Chiral Rabi model with a Kerr term: which of two sectors lies lower

A doublet (σz = ±1, σ₊ = σ₋† = |↑⟩⟨↓|) couples to untruncated oscillators a and b. In units of a's quantum,
H = a†a + 0.5b†b + 1.5σz + 0.5a†²a² + 0.2(aσ₊ + a†σ₋) + 0.2(b†σ₊ + bσ₋).
E₁ is the lowest energy among the states that H connects to |0,0,↓⟩ (no quanta in a, none in b), and E₂ the same for |0,1,↓⟩. Enclose E₂ − E₁.

Bounds are rounded outwards (lower ones down, upper ones up), and pivots are rounded down. Gaps come from the printed numbers.

First sector. aσ₊ annihilates |0,0,↓⟩, and b†σ₊ and a†σ₋ alternately generate |0,0,↓⟩, |0,1,↑⟩, |1,1,↓⟩, |1,2,↑⟩, |2,2,↓⟩, …. In this chain d(n) = ⟨n|H|n⟩ and β(n) = ⟨n−1|H|n⟩², counting sites from 0.
|j,j,↓⟩: d(2j) = j + 0.5j − 1.5 + 0.5j(j−1) = 0.5j² + j − 1.5, β(2j) = 0.04j.
|j,j+1,↑⟩: d(2j+1) = j + 0.5(j+1) + 1.5 + 0.5j(j−1) = 0.5j² + j + 2, β(2j+1) = 0.04(j+1).
Thus d = −1.5, 2, 0, 3.5, 2.5, 6, 6, 9.5, … and β = 0, 0.04, 0.04, 0.08, 0.08, 0.12, 0.12, 0.16, ….

Second sector. aσ₊ annihilates |0,1,↓⟩, and b†σ₊ and a†σ₋ alternately generate |0,1,↓⟩, |0,2,↑⟩, |1,2,↓⟩, |1,3,↑⟩, |2,3,↓⟩, ….
|j,j+1,↓⟩: d(2j) = j + 0.5(j+1) − 1.5 + 0.5j(j−1) = 0.5j² + j − 1, β(2j) = 0.04j.
|j,j+2,↑⟩: d(2j+1) = j + 0.5(j+2) + 1.5 + 0.5j(j−1) = 0.5j² + j + 2.5, β(2j+1) = 0.04(j+2).
Thus d = −1, 2.5, 0.5, 4, 3, 6.5, 6.5, 10, … and β = 0, 0.08, 0.04, 0.12, 0.08, 0.16, 0.12, 0.2, ….

In the first sector, ψ = (20, −1) has Σψ² = 401 and Σdψ² = −600 + 2 = −598, and the links subtract 2(20√0.04) ≥ 8, so ⟨H⟩ ≤ (−598 − 8)/401 ≤ −1.511. For any weight q > 0, a link can lower the energy by at most qψ(n)² + (β/q)ψ(n−1)², by a completed square. So H ≥ diag R, with R(n) = d(n) − q(n) − β(n+1)/q(n+1) and q(0) = 0. In the second sector, q(2j) = 1.25j and q(2j+1) = 1.25(j+2) give
R(2j) = 0.5j² + j − 1 − 1.25j − 0.032 = 0.5j² − 0.25j − 1.032,
R(2j+1) = 0.5j² + j + 2.5 − 1.25(j+2) − 0.032 = 0.5j² − 0.25j − 0.032.
Beyond site 3, R(n) ≥ R(4) = 0.468 ≥ x = −1.024, so there the pivots of H − x, eliminated inwards by p(n) = d(n) − x − β(n+1)/p(n+1), are at least q(n). From q(4) = 2.5, rounding down:
p(3): 5.024 − 0.08/2.5 → 4.992
p(2): 1.524 − 0.12/4.992 → 1.499
p(1): 3.524 − 0.04/1.499 → 3.497
p(0): 0.024 − 0.08/3.497 → 0.001
All are positive, so E₂ ≥ −1.024 > −1.511 ≥ E₁.

Conversely, for E₂, ψ = (10, −1) has Σψ² = 101 and Σdψ² = −100 + 2.5 = −97.5, and the links subtract 2(10√0.08) ≥ 5.65, so ⟨H⟩ ≤ (−97.5 − 5.65)/101 ≤ −1.021. For E₁, q(2j) = 1.25j and q(2j+1) = 1.25(j+1) give
R(2j) = 0.5j² + j − 1.5 − 1.25j − 0.032 = 0.5j² − 0.25j − 1.532,
R(2j+1) = 0.5j² + j + 2 − 1.25(j+1) − 0.032 = 0.5j² − 0.25j + 0.718.
Beyond site 3, R(n) ≥ R(4) = −0.032 ≥ x = −1.513, and from q(4) = 2.5:
p(3): 5.013 − 0.08/2.5 → 4.981
p(2): 1.513 − 0.08/4.981 → 1.496
p(1): 3.513 − 0.04/1.496 → 3.486
p(0): 0.013 − 0.04/3.486 → 0.001
Hence 0.487 ≤ E₂ − E₁ ≤ −1.021 + 1.513 = 0.492.

With more digits, and the two gaps' sum relative to the splitting of about 0.489:
last site kept | E₁ | E₂ | both gaps/splitting | decided | time
1 | [−1.51150, −1.51139] | [−1.02292, −1.02270] | 6.7e-4 | yes | 7 ms
2 | [−1.5114796, −1.5114777] | [−1.0228830, −1.0228792] | 1.2e-5 | yes | 6 ms
3 | [−1.5114786506, −1.5114786445] | [−1.022882021, −1.022882003] | 4.9e-8 | yes | 6 ms
So 0.488596623 ≤ E₂ − E₁ ≤ 0.488596648 from the last row, against 0.5 without the coupling. The last row's upper states have ⟨a†a⟩ ≈ 5.89e-5, ⟨b†b⟩ ≈ 0.00334 and ⟨σz⟩ ≈ −0.993, against ⟨a†a⟩ ≈ 1.16e-4, ⟨b†b⟩ ≈ 1.01 and ⟨σz⟩ ≈ −0.987 (uncertified).

With the couplings scaled by λ:
λ | E₂ − E₁
0.25 | [0.499, 0.500]
0.5 | [0.497, 0.498]
0.75 | [0.493, 0.494]
1 | [0.488, 0.489]
1.25 | [0.482, 0.483]
1.5 | [0.474, 0.475]
2 | [0.454, 0.455]